Energy bounds for the spin-3/2 Heisenberg chain with bonds from the substitution A → AB, B → ABBB

An infinite chain has spins Sₙ of length 3/2 (ħ = 1). A bond of type A adds 0.5 Sₙ·Sₙ₊₁ to H, and one of type B adds Sₙ·Sₙ₊₁. The letters are those of the infinite word that A → AB, B → ABBB generates. Bound the ground-state energy per site, e.

Bounds are rounded outwards (lower ones down, upper ones up). Gaps come from the printed bounds.

The word begins ABABBBABABBBABBBABBBABAB. The letter counts transform by [[1, 1], [1, 3]], with leading eigenvalue 2 + √2, so A and B have frequencies (2 − √2)/2 and √2/2. Counting longer words in the substituted ones gives theirs likewise. Share each term equally among the windows of three spins that hold it. H is the sum of the windows' operators, so e is at least the mean of their lowest levels.

bonds | frequency | operator | lowest level
AB | (2 − √2)/2 | 0.25 S₁·S₂ + 0.5 S₂·S₃ | −2.2953
BA | (2 − √2)/2 | 0.5 S₁·S₂ + 0.25 S₂·S₃ | −2.2953
BB | −1 + √2 | 0.5 S₁·S₂ + 0.5 S₂·S₃ | −3

So e ≥ −2.5872.

On four spins equal shares give −2.6330. Shares may depend on the word, if they still add up along the chain. These optimized and rounded ones do better:

bonds | frequency | operator | lowest level
ABA | (3 − 2√2)/2 | 0.25 S₁·S₂ + S₂·S₃ + 0.25 S₃·S₄ | −4.5906
ABB | (−1 + √2)/2 | 0.25 S₁·S₂ + 0.75 S₂·S₃ + 0.25 S₃·S₄ | −3.7766
BAB | (2 − √2)/2 | 0 | 0
BBA | (−1 + √2)/2 | 0.25 S₁·S₂ + 0.75 S₂·S₃ + 0.25 S₃·S₄ | −3.7766
BBB | (−1 + √2)/2 | 0.25 S₁·S₂ + 0.5 S₂·S₃ + 0.25 S₃·S₄ | −3

So e ≥ −2.5795.

From above, cut the chain into blocks in symmetrized ground states, so that cut bonds average to zero. For example, open blocks have ground energies −1.875 for A, −3.750 for B, −6.000 for ABA, −7.553 for ABB, −8.037 for BAB and −9.181 for BBB. Optimized cuts give e ≤ −1.874 for blocks of up to 2 spins, −2.223 for 4, −2.275 for 6 and −2.320 for 8. With up to six, the main blocks are BBBAB (51% of the spins) and BBB (48%). After 5 substitutions A and B become blocks of 232 and 560 spins that tile the chain with the frequencies of A and B. On them, matrix-product states of bond dimension 16 have energies of at most −563.91 and −1365.20, so the mean energy over the mean length gives e ≤ −2.436.

In the optimized lower bounds below, each window may pass to the next any operator on their common spins, which can beat the shares printed above. A gap is the distance to −2.436, as a fraction of |e| ≈ 2.436.

spins | words | equal shares | gap | optimized | gap | time
3 | 3 | −2.5872 | 6.2% | −2.5872 | 6.2% | 0.3 s
4 | 5 | −2.6330 | 8.1% | −2.577 | 5.8% | 0.9 s
5 | 6 | −2.527 | 3.7% | −2.495 | 2.4% | 3 s

Hence −2.495 ≤ e ≤ −2.436. The lower bound comes from the optimized windows of five spins in this table, by a separate certificate that is not printed.